Building Bazley's bound for ¹Σ⁺, ³Σ⁺ and ³Π in NH⁶⁺ at R = 2.5 bohr

Two electrons move in the continuum around fixed nuclei: N and H are a distance R apart, where R = 2.5. In atomic units Ĥ = h₁ + h₂ + 1/r₁₂, with h = −∇²/2 − 7/r_N − 1/r_H. Energies omit the nuclear repulsion, 7/2.5 = 2.8. The point group is C∞v, of whose rotations about the z axis only multiples of 45° are used to sort the states. In each of the sectors ¹Σ⁺ (totally symmetric), ³Σ⁺ and ³Π (transforming like x), the levels are E₀ ≤ E₁ ≤ …, with each multiplet counted once. Which configurations carry the lower bound on E₀?

Bounds are rounded outwards (lower ones down, upper ones up). Gaps and percentages come from the printed numbers.

The states of h below −2.8 are counted by the eigenvalues above 1 of its Birman–Schwinger kernel. Expanding that in 1300 Sturmians, with a bound on the rest, shows that eigenvalue number 15 is at most 0.934, so there are only 14: 6×σ + 3×π + δ. Gaussian orbitals |i⟩ approximate those, and 5×σ + 3×π + δ more, marked °, allow for correlation. Bounds on their residuals prove h ≥ Σ eᵢ|i⟩⟨i| − 2.8(1 − P), where P projects on all 27. These are the main ones used below, with their radius about the centre of charge, their mean inverse distance from each kind of centre (which shows where they sit) and their e:

orbital | √⟨r²⟩ | ⟨1/r_N⟩ | ⟨1/r_H⟩ | e
1σ | 0.398 | 7.00 | 0.40 | −24.902
2σ | 0.746 | 1.74 | 0.48 | −6.605
1π | 0.838 | 1.75 | 0.39 | −6.518
3σ | 1.05 | 1.76 | 0.34 | −6.465
4σ | 1.8 | 0.69 | 0.98 | −3.541
2π | 1.6 | 0.78 | 0.48 | −3.193
5σ | 1.8 | 0.78 | 0.37 | −3.089
3π | 1.9 | 0.79 | 0.31 | −3.026
6σ | 2.1 | 0.79 | 0.26 | −2.985
7σ° | 1.3 | 1.57 | 0.59 | −1.746
4π° | 1.4 | 1.45 | 0.38 | −0.877
8σ° | 1.5 | 1.70 | 0.33 | −0.493
2δ° | 0.85 | 2.18 | 0.39 | 0.964
6π° | 0.54 | 5.19 | 0.40 | 14.558
11σ° | 0.50 | 12.18 | 0.40 | 21.856

Without repulsion a configuration has its bare energy, the sum of its e. A state with an electron outside P is only known to lie above −24.902 − 2.8 = −27.702, a ceiling on every bound from these orbitals. Bazley's projection restores part of the repulsion: by Cauchy–Schwarz, 1/r₁₂ is at least the operator that is (Q r₁₂ Q)⁻¹ on a set Q of configurations and 0 elsewhere, so that replacement lowers every level. A bound is set either by an eigenvalue of the matrix inside Q or by something left outside. Q starts from the lowest configuration. Each later step adds the lowest one outside if that holds the bound down, and otherwise the one that gains most at that step. The first few give a certificate: with their bare energies D on a diagonal and a rounded matrix M ≥ Q r₁₂ Q, completing squares in D + M⁻¹ − x leaves as many negative ones as there are eigenvalues below x. That is done with the exact M⁻¹ and shown rounded, without terms under 0.0005, and rounding M and x can leave it a little below the table's row for the same configurations. The conclusions use each table's last row, and not these short certificates.

¹Σ⁺ has 11·12/2 (σ⊗σ) + 6·7/2 (π⊗π) + 2·3/2 (δ⊗δ) = 90 configurations. From above, 64 correlated Gaussians give −45.5815, which leaves 4.2225 to recover from bare (1σ)².

added to Q | its bare energy | bound set by | E₀ ≥ | recovered
(1σ)² | −24.902 − 24.902 = −49.804 | Q's matrix | −46.604 | 75.8%
1σ 11σ° | −24.902 + 21.856 = −3.046 | Q's matrix | −46.514 | 77.9%
1σ 3σ | −24.902 − 6.465 = −31.367 | Q's matrix | −46.442 | 79.6%
1σ 8σ° | −24.902 − 0.493 = −25.395 | Q's matrix | −46.369 | 81.3%
1σ 6σ | −24.902 − 2.985 = −27.887 | Q's matrix | −46.306 | 82.8%
1σ 2σ | −24.902 − 6.605 = −31.507 | Q's matrix | −46.250 | 84.2%
(6π°)² | 14.558 + 14.558 = 29.116 | Q's matrix | −46.219 | 84.9%
all 90 |  | Q's matrix | −45.861 | 93.4%

For the first three, with x = −46.448:

rows of M | rows of M⁻¹, to four decimals | diagonal of D + M⁻¹ − x
0.313  −0.056  −0.068 | 3.3710  0.5976  0.3184 | 0.0150
−0.056  0.342  −0.049 | 0.5976  3.0554  0.2344 | 46.4574
−0.068  −0.049  0.812 | 0.3184  0.2344  1.2723 | 16.3533

The quadratic form is about 46.457(v₂ + 0.013v₁ + 0.005v₃)² + 16.352(v₃ + 0.019v₁)² + 0.0012v₁². Outside Q nothing is below 1σ 2σ at −31.507, so E₀ ≥ −46.448, against the table's −46.442.

³Σ⁺ has 11·10/2 (σ⊗σ) + 6·5/2 (π⊗π) + 2·1/2 (δ⊗δ) = 71 configurations. From above, 128 correlated Gaussians give −30.1850, which leaves 1.3220 to recover from bare 1σ 2σ.

added to Q | its bare energy | bound set by | E₀ ≥ | recovered
1σ 2σ | −24.902 − 6.605 = −31.507 | 1σ 3σ | −31.367 | 10.6%
1σ 3σ | −24.902 − 6.465 = −31.367 | Q's matrix | −30.343 | 88.0%
1σ 7σ° | −24.902 − 1.746 = −26.648 | Q's matrix | −30.325 | 89.4%
1σ 4σ | −24.902 − 3.541 = −28.443 | Q's matrix | −30.302 | 91.1%
1σ 8σ° | −24.902 − 0.493 = −25.395 | Q's matrix | −30.282 | 92.7%
1σ 5σ | −24.902 − 3.089 = −27.991 | Q's matrix | −30.259 | 94.4%
1σ 11σ° | −24.902 + 21.856 = −3.046 | Q's matrix | −30.247 | 95.3%
all 71 |  | Q's matrix | −30.196 | 99.2%

For the first three, with x = −30.327:

rows of M | rows of M⁻¹, to four decimals | diagonal of D + M⁻¹ − x
0.832  −0.062  −0.167 | 1.2465  0.0993  0.1850 | 0.0665
−0.062  0.836  −0.031 | 0.0993  1.2053  0.0472 | 0.1653
−0.167  −0.031  1.142 | 0.1850  0.0472  0.9040 | 4.5830

The quadratic form is about 4.583(v₃ + 0.040v₁ + 0.010v₂)² + 0.165(v₂ + 0.591v₁)² + 0.0014v₁². Outside Q nothing is below 1σ 4σ at −28.443, so E₀ ≥ −30.327, against the table's −30.325.

³Π has 11·6 (σ⊗π) + 6·2 (π⊗δ) = 78 configurations. From above, 128 correlated Gaussians give −29.9116, which leaves 1.5084 to recover from bare 1σ 1π.

added to Q | its bare energy | bound set by | E₀ ≥ | recovered
1σ 1π | −24.902 − 6.518 = −31.420 | Q's matrix | −30.118 | 86.3%
1σ 3π | −24.902 − 3.026 = −27.928 | Q's matrix | −30.089 | 88.2%
1σ 4π° | −24.902 − 0.877 = −25.779 | Q's matrix | −30.040 | 91.5%
1σ 2π | −24.902 − 3.193 = −28.095 | Q's matrix | −30.012 | 93.3%
1σ 6π° | −24.902 + 14.558 = −10.344 | Q's matrix | −29.998 | 94.3%
1π 3σ | −6.518 − 6.465 = −12.983 | Q's matrix | −29.992 | 94.7%
2δ° 6π° | 0.964 + 14.558 = 15.522 | Q's matrix | −29.989 | 94.9%
all 78 |  | Q's matrix | −29.926 | 99.0%

For the first three, with x = −30.043:

rows of M | rows of M⁻¹, to four decimals | diagonal of D + M⁻¹ − x
0.769  −0.190  −0.155 | 1.4055  0.2189  0.2531 | 0.0285
−0.190  1.680  −0.398 | 0.2189  0.6799  0.2527 | 2.7949
−0.155  −0.398  1.205 | 0.2531  0.2527  0.9459 | 5.2099

The quadratic form is about 5.210(v₃ + 0.049v₁ + 0.049v₂)² + 2.783(v₂ + 0.074v₁)² + 0.0009v₁². Outside Q nothing is below 1σ 2π at −28.095, so E₀ ≥ −30.043, against the table's −30.040.

Taking out of the full Q every configuration with an orbital of one symmetry lowers the bounds by:

orbitals | ¹Σ⁺ | ³Σ⁺ | ³Π
σ | 3.943 (to bare (1σ)²) | 1.311 (to bare 1σ 2σ) | 1.494 (to bare 1σ 1π)
π | 0.139 | 0.019 | 1.494 (to bare 1σ 1π)
δ | 0.002 | under 0.001 | 0.017

The full bounds took 12 s. In the vector that attains each (uncertified), the slack comes from the projected repulsion and from replacing h by e. Those two parts reach from the unrounded bound up to that vector's own true energy, and so need not add up to the gap to the Gaussians' upper bound. That gap is also given relative to the ionization energy (the ion's ground energy, from a separate trial function, less this level's upper bound: −24.900 + 45.581 = 20.681 for ¹Σ⁺, −24.900 + 30.185 = 5.285 for ³Σ⁺, −24.900 + 29.911 = 5.011 for ³Π).

sector | leading weights | true − projected repulsion | ⟨h₁ + h₂⟩ − bare | gap
¹Σ⁺ | (1σ)² 0.996, 1σ 3σ 0.0011, 1σ 2σ 0.00088 | 4.1282 − 3.8447 = 0.2835 | 0.0096 | 0.2795 (1.4%)
³Σ⁺ | 1σ 2σ 0.740, 1σ 3σ 0.246, 1σ 4σ 0.0045 | 1.2314 − 1.2249 = 0.0065 | 0.0244 | 0.0110 (0.21%)
³Π | 1σ 1π 0.982, 1σ 3π 0.0080, 1σ 2π 0.0049 | 1.4310 − 1.4201 = 0.0109 | 0.0132 | 0.0144 (0.29%)